The best order of 7 unequal parallel dipoles in a linear harmonic trap

7 classical particles move on the x axis: 2 of kind A (moment q = 1, trap energy x²), 2 of kind B (moment q = 1, trap energy 2x²), 1 of kind C (moment q = 2, trap energy 0.5x²) and 2 of kind D (moment q = 2, trap energy 1.5x²). A pair at distance r adds qq′/r³. Find the order in the ground state, and enclose its energy E₀.

Bounds, including the cost of other orders, are rounded outwards (lower ones down, upper ones up), and the closest rival's energy down and its slack up. Percentages come from the printed bounds.

Clusters first. Write each trap energy as kx²/2. The k total 19, so Lagrange's identity bounds the trap energy below by Σ_pairs kk′r²/38, and each pair can be minimized alone.
pair | number | energy | best r | minimum
AA | 1 | (2/19)r² + 1/r³ | 1.701 | 0.5078
AB | 4 | (4/19)r² + 1/r³ | 1.481 | 0.7696
AC | 2 | (1/19)r² + 2/r³ | 2.245 | 0.4420
AD | 4 | (3/19)r² + 2/r³ | 1.802 | 0.8545
BB | 1 | (8/19)r² + 1/r³ | 1.289 | 1.1665
BC | 2 | (2/19)r² + 2/r³ | 1.954 | 0.6700
BD | 4 | (6/19)r² + 2/r³ | 1.569 | 1.2952
CD | 2 | (3/38)r² + 4/r³ | 2.378 | 0.7439
DD | 1 | (9/38)r² + 4/r³ | 1.909 | 1.4381
So E₀ ≥ 18.50. The sum of a triple's three such pair energies has the minimum (certified as below) ABA 2.390 (×2), AAC 1.673 (×1), ADA 2.877 (×2), ABB 3.334 (×2), ABC 2.058 (×4), ABD 3.405 (×8), CAD 2.419 (×4), ADD 4.107 (×2), BBC 2.857 (×1), BBD 4.666 (×2), CBD 2.942 (×4), DBD 4.705 (×2), CDD 3.470 (×1). Each pair lies in 5 triples, and dividing the total by 5 gives E₀ ≥ 21.81. The 35 clusters of 4, divided by 10, give 25.68. The 21 clusters of 5, divided by 10, give 29.50.

In a fixed order each pair energy is convex in x′ − x, so it lies above its tangent at trial positions, a constant force 3qq′/r⁴. The particles then decouple. With G the net force on one from the others, minimizing kx²/2 − Gx gives E ≥ E_trial − Σ (kx − G)²/(2k) for that whole order. Take ADBBDAC at −2.53, −1.47, −0.54, 0.21, 1.11, 2.09, 3.31. For each later particle, a row gives the distance, the pair energy and the force on that particle.
A₁ | 1.06, 1.6792, 4.7526 | 1.99, 0.1269, 0.1913 | 2.74, 0.0486, 0.0532 | 3.64, 0.0415, 0.0342 | 4.62, 0.0101, 0.0066 | 5.84, 0.01, 0.0052
D₂ | 0.93, 2.4865, 8.0208 | 1.68, 0.4218, 0.7532 | 2.58, 0.2329, 0.2708 | 3.56, 0.0443, 0.0374 | 4.78, 0.0366, 0.023
B₃ | 0.75, 2.3704, 9.4815 | 1.65, 0.4452, 0.8095 | 2.63, 0.055, 0.0627 | 3.85, 0.035, 0.0273
B₄ | 0.9, 2.7435, 9.1449 | 1.88, 0.1505, 0.2402 | 3.1, 0.0671, 0.065
D₅ | 0.98, 2.125, 6.505 | 2.2, 0.3757, 0.5123
A₆ | 1.22, 1.1014, 2.7084
particle | G | kx | slack
A₁ | −5.0431 | −5.06 | 7.1×10⁻⁵
D₂ | −4.3526 | −4.41 | 0.00055
B₃ | −2.1689 | −2.16 | 9.9×10⁻⁶
B₄ | 0.8378 | 0.84 | 6.1×10⁻⁷
D₅ | 3.2421 | 3.33 | 0.0013
A₆ | 4.1435 | 4.18 | 0.00033
C₇ | 3.3412 | 3.31 | 0.00049
The rows' pair energies sum to 1.9163 + 3.2221 + 2.9056 + 2.9611 + 2.5007 + 1.1014, and the trap adds 22.0080. The minimum for ADBBDAC is therefore in [36.6124, 36.6153].

trial for ADBBDAC | lower | upper | gap/E₀
equal spacing 1 from −2.7, matched to the equilibrium | 15 | 39 | 66%
equilibrium rounded to 0.1 | 29.5 | 36.9 | 20%
equilibrium rounded to 0.01 | 36.6124 | 36.6153 | 0.0079%
equilibrium rounded to 0.001 | 36.61473 | 36.61498 | 0.00068%
Measured from the final upper bound, the cluster bounds leave 49%, 40%, 30% and 19%.

The closest rival, CADBBAD, taken at −3.31, −2.09, −1.11, −0.21, 0.53, 1.31, 2.31, has the unbalanced forces −0.028, 0.041, 0.11, −0.425, 0.103, 0.257, −0.068, so it can't go below its energy less its slack, 36.844 − 0.045 = 36.799. Certifying all 318 orders (up to reflection) at their equilibria, in interval arithmetic, took 0.6 s. The table has the lowest 14 and the highest two.
rank | order | spacings | E, at least
1 | ADBBDAC | 1.06, 0.93, 0.75, 0.90, 0.98, 1.22 | 36.61496
2 | CADBBAD | 1.22, 0.98, 0.90, 0.74, 0.78, 1.00 | 36.842
3 | ADBBADC | 1.06, 0.93, 0.74, 0.76, 0.94, 1.41 | 36.904
4 | CAABBDD | 1.21, 0.83, 0.77, 0.74, 0.90, 1.16 | 36.918
5 | AADBBDC | 0.89, 0.93, 0.88, 0.75, 0.96, 1.43 | 37.098
6 | CDABBAD | 1.41, 0.94, 0.76, 0.74, 0.78, 1.00 | 37.139
7 | ADABBDC | 1.05, 0.91, 0.75, 0.75, 0.96, 1.43 | 37.257
8 | AABBDDC | 0.90, 0.81, 0.75, 0.88, 1.10, 1.42 | 37.332
9 | CDBBAAD | 1.43, 0.96, 0.75, 0.74, 0.77, 0.98 | 37.515
10 | ADBABDC | 1.05, 0.92, 0.74, 0.74, 0.95, 1.42 | 37.69
11 | ADDBBAC | 1.04, 1.06, 0.87, 0.76, 0.85, 1.23 | 37.73
12 | CABBDAD | 1.23, 0.85, 0.75, 0.87, 0.91, 0.99 | 37.83
13 | ADBDBAC | 1.05, 0.92, 0.87, 0.88, 0.85, 1.23 | 37.90
14 | CDBABAD | 1.42, 0.95, 0.74, 0.73, 0.78, 0.99 | 37.93
317 | BAACDDB | 0.75, 0.71, 0.81, 0.95, 0.98, 0.89 | 58.57
318 | BADCDAB | 0.76, 0.84, 0.95, 0.95, 0.84, 0.76 | 58.60
The first equilibrium's energy is at most 36.61497. So 36.61496 ≤ E₀ ≤ 36.61497, and the ground state is ADBBDAC. Any inequivalent order costs at least 0.22 more, about 0.60% of E₀.